Sharing out the kinetic energy in H₈⁷⁺ as a piece of the square lattice

Nuclei 1–8, each of charge 1, are fixed in the xy plane at (0,0), (0,1), (0,2), (1,0), (1,2), (2,0), (2,1) and (2,2). An electron in ℝ³, at distances r₁, …, r₈ from them, has H = −½Δ − 1/r₁ − … − 1/r₈ in atomic units. How well do fragments of fewer than 8 nuclei bound its ground energy E from below?

Bounds are rounded outwards (lower ones down, upper ones up). Gaps, and the percentages of them closed, come from the printed bounds.

The point group D₄h makes the sites within {1,3,6,8} and {2,4,5,7} equivalent. The distances are
site | to 1 | to 2 | to 3 | to 4 | to 5 | to 6 | to 7 | to 8
1 | 0 | 1 | 2 | 1 | 2.24 | 2 | 2.24 | 2.83
2 | 1 | 0 | 1 | 1.41 | 1.41 | 2.24 | 2 | 2.24

If H is an average of Hamiltonians with charges on fewer sites, E is at least the average of their ground energies, since H's ground state is a trial state for each of these fragments. If each fragment's weight is shared among its images under D₄h, it's enough to match the total charges 4 on {1,3,6,8} and 4 on {2,4,5,7}. Single atoms do best with charge 8 each and the weights 1/2 and 1/2, which gives E ≥ −32. For more sites, a search with linear programs picks weights, and charges in steps of 0.5. Beyond pairs it skips some sets of sites, favouring the most spread out. Pairs are certified in spheroidal coordinates, larger fragments by Birman–Schwinger.

With nearest-neighbour pairs:
−½Δ − 4/r₁ − 4/r₂ (sites 1 apart) ≥ −12.74, weight 1
Its images average to H, so E ≥ −12.74.

With all pairs:
−½Δ − 4/r₁ − 4/r₈ (sites 2.83 apart) ≥ −9.42, weight 1/2
−½Δ − 4/r₂ − 4/r₇ (sites 2 apart) ≥ −10.05, weight 1/2
The charges add up: (1/2)(8) = 4 on {1,3,6,8}; (1/2)(8) = 4 on {2,4,5,7}. So E ≥ −(1/2)(9.42) − (1/2)(10.05) ≥ −9.74.

With triples:
−½Δ − 2.5/r₁ − 2.5/r₃ − 2.5/r₇ (sites 2, 2.24, 2.24 apart) ≥ −5.75, weight 10/17
−½Δ − 3/r₁ − 3/r₃ − 3/r₇ ≥ −7.54, weight 3/17
−½Δ − 2.5/r₂ − 3/r₄ − 3/r₅ (sites 1.41, 1.41, 2 apart) ≥ −8.22, weight 4/17
The charges add up: (10/17)(5) + (3/17)(6) = 4 on {1,3,6,8}; (10/17)(2.5) + (3/17)(3) + (4/17)(8.5) = 4 on {2,4,5,7}. So E ≥ −(10/17)(5.75) − (3/17)(7.54) − (4/17)(8.22) ≥ −6.65.

With quadruples:
−½Δ − 2/r₁ − 1.5/r₂ − 2/r₅ − 2/r₇ (sites 1, 2.24, 2.24, 1.41, 2, 1.41 apart) ≥ −5.97, weight 1/3
−½Δ − 2/r₁ − 2/r₂ − 2/r₅ − 2.5/r₇ ≥ −7.07, weight 1/3
−½Δ − 2/r₁ − 2/r₃ − 2/r₆ − 2/r₈ (sites 2, 2, 2.83, 2.83, 2, 2 apart) ≥ −5.17, weight 1/3
The charges add up: (1/3)(2) + (1/3)(2) + (1/3)(8) = 4 on {1,3,6,8}; (1/3)(5.5) + (1/3)(6.5) = 4 on {2,4,5,7}. So E ≥ −(1/3)(5.97) − (1/3)(7.07) − (1/3)(5.17) ≥ −6.07.

All 8 nuclei together, with 18 Sturmian shells each, give −5.5960 ≤ E ≤ −5.5942 in 3.3 s. Gaps are measured from −5.5942.
fragments | site sets tried | lower | gap/(−E) | previous gap closed | added time
atoms | 2 | −32 | 472% | – | –
nearest-neighbour pairs | 1 | −12.74 | 128% | 73% | 80 ms
all pairs | 6 | −9.74 | 74% | 42% | 0.3 s
triples | 6 | −6.65 | 19% | 75% | 23 s
quadruples | 5 | −6.07 | 8.5% | 55% | 17 s

By weight, the chosen pairs are 2.42 apart, against 1.76 over all 28 pairs. Searching again without one pair and its equivalents takes −9.74 to −9.81 for {1,8} and −9.81 for {2,7}. The pair bound lets each fragment choose its own state, with these uncertified moments:
state | ⟨−½Δ⟩ | ⟨1/r⟩ at 1,3,6,8 | ⟨1/r⟩ at 2,4,5,7
{1,8}, charges 4, 4 | 7.98 | 2.17 | –
{2,7}, charges 4, 4 | 7.79 | – | 2.23
all 8 | 1.1 | 0.737 | 0.940
On average they pay 7.89 of kinetic energy for 17.6 of attraction, where the real state pays 1.1 for 6.7.

The nuclei repel by at least 18.11, so the −12.74 from nearest-neighbour pairs, unlike the atoms' bound, puts this geometry above −0.5, the energy of hydrogen and 7 distant bare nuclei.